Two electrons in He₅⁸⁺, with neighbouring nuclei 0.6 bohr apart

Nuclei of charges 2, 2, 2, 2 and 2 are fixed at the apex and then round the base of a square pyramid with all edges 0.6 bohr. In atomic units and in the continuum, an electron has h = −∇²/2 − Σ Zₖ/rₖ. Bound the lowest level E of H = h₁ + h₂ + 1/r₁₂.

Final and intermediate bounds are rounded outwards (lower ones down, upper ones up). Gaps come from the printed bounds.

1. The united atom. Sharing the kinetic energy and the repulsion as 1/5, 1/5, 1/5, 1/5, 1/5 makes H an average of ions of charge 10. Their bare ground state has ⟨r₁₂⟩ = 7/32, so Bazley's projection gives E ≥ −100 + min(32/7, 75/2) = −668/7 ≥ −95.43.

2. The two lowest levels e₁ and e₂ of h. With K = (κ² − ∇²)/2, each 1/rₖ is K/κ on e^(−κrₖ) and at most K/(2κ) on its K-orthogonal complement (Coulomb Sturmians). In K's inner product their normalized overlap is S = (1 + κd)e^(−κd) at distance d. So h's nth level is at least −κ²/2 if Σ Zₖ + λₙ ≤ 2κ, where λₙ is the nth largest eigenvalue of SₖₗZₗ.
At κ = 6.37, S is at most 0.1056 (d = 0.6) and 0.0288 (d = 0.6√2), and λ₁ is at most the largest row sum with the weights 1, 0.86, 0.86, 0.86, 0.86:
nucleus 1: 2 + 6.88·0.1056 ≤ 2.727
nuclei 2, 3, 4 and 5: 2 + (5.44·0.1056 + 1.72·0.0288)/0.86 ≤ 2.726
As 10 + 2.727 ≤ 2·6.37, e₁ ≥ −6.37²/2 ≥ −20.29.
At κ = 5.97, S, rounded up by less than 0.001, is 0.128 and 0.039, and by interlacing λ₂ is at most the largest absolute row sum after subtracting 0.127 from every S:
nucleus 1: 2·0.873 + 8·0.001 = 1.754
nuclei 2, 3, 4 and 5: 2·0.873 + 6·0.001 + 2·0.089 = 1.93
As 10 + 1.93 ≤ 2·5.97, e₂ ≥ −17.83. Without repulsion, E ≥ −2·20.29 = −40.58.

3. Projecting on the unknown orbital. With Δ = e₂ − e₁, the dipole sum rule limits each coordinate's variance in h's ground state to 1/(2Δ), so ⟨r₁₂⟩ ≤ √(3/Δ) for two electrons in it. Bazley's bound 2e₁ + min(√(Δ/3), Δ) rises with both levels, so their lower bounds may stand in.
E ≥ −2·20.29 + min(√(2.46/3), 2.46) ≥ −39.68.

4. A trial state. Put both electrons in (1 + s)e^(−s) at the centre of charge, with s = 4.4r. Its kinetic energy is (3/14)·4.4², its self-repulsion is (5373/12544)·4.4, and its potential is 4.4·v(s), with v = 1/s − (1/s + 19/14 + 5s/7 + s²/7)e^(−2s).
Charge 2 at distance 0.6√0.32: s ≤ 1.4935 and v ≥ 0.49746.
Charge 8 at distance 0.6√0.52: s ≤ 1.9038 and v ≥ 0.44178.
So E ≤ (3/7)·4.4² − 8.8·(2·0.49746 + 8·0.44178) + (5373/12544)·4.4 ≤ −29.67.

Result: −39.68 ≤ E ≤ −29.67. Relative to the trial state's total binding, 29.67, the gaps are 222% (united atom), 36.8% (no repulsion) and 33.7% (sum rule). A Gaussian basis gives e₁ ≈ −16.32 and e₂ ≈ −10.49 (uncertified), with which step 3 would give −31.25.

Second case. Nuclei of charges 2, 2, 2, 2 and 2 are fixed at the apex and then round the base of a square pyramid with all edges 0.8 bohr.

1. The united atom. As in the last case.

2. The two lowest levels e₁ and e₂ of h.
At κ = 6.15, S is at most 0.0433 (d = 0.8) and 0.0076 (d = 0.8√2), and λ₁ is at most the largest row sum with the weights 1, 0.84, 0.84, 0.84, 0.84:
nucleus 1: 2 + 6.72·0.0433 ≤ 2.291
nuclei 2, 3, 4 and 5: 2 + (5.36·0.0433 + 1.68·0.0076)/0.84 ≤ 2.292
As 10 + 2.292 ≤ 2·6.15, e₁ ≥ −6.15²/2 ≥ −18.92.
At κ = 6.00, S, rounded up by less than 0.001, is 0.048 and 0.009, and by interlacing λ₂ is at most the largest absolute row sum after subtracting 0.047 from every S:
nucleus 1: 2·0.953 + 8·0.001 = 1.914
nuclei 2, 3, 4 and 5: 2·0.953 + 6·0.001 + 2·0.039 = 1.99
As 10 + 1.99 ≤ 2·6.00, e₂ ≥ −18. Without repulsion, E ≥ −2·18.92 = −37.84.

3. Projecting on the unknown orbital.
E ≥ −2·18.92 + min(√(0.92/3), 0.92) ≥ −37.29.

4. A trial state. Put both electrons in (1 + s)e^(−s) at the centre of charge, with s = 3.6r. Its kinetic energy is (3/14)·3.6², its self-repulsion is (5373/12544)·3.6, and its potential is 3.6·v(s), with v = 1/s − (1/s + 19/14 + 5s/7 + s²/7)e^(−2s).
Charge 2 at distance 0.8√0.32: s ≤ 1.6292 and v ≥ 0.47869.
Charge 8 at distance 0.8√0.52: s ≤ 2.0768 and v ≥ 0.41964.
So E ≤ (3/7)·3.6² − 7.2·(2·0.47869 + 8·0.41964) + (5373/12544)·3.6 ≤ −23.96.

Result: −37.29 ≤ E ≤ −23.96. Relative to the trial state's total binding, 23.96, the gaps are 298% (united atom), 57.9% (no repulsion) and 55.6% (sum rule). A Gaussian basis gives e₁ ≈ −13.29 and e₂ ≈ −9.40 (uncertified), with which step 3 would give −25.44.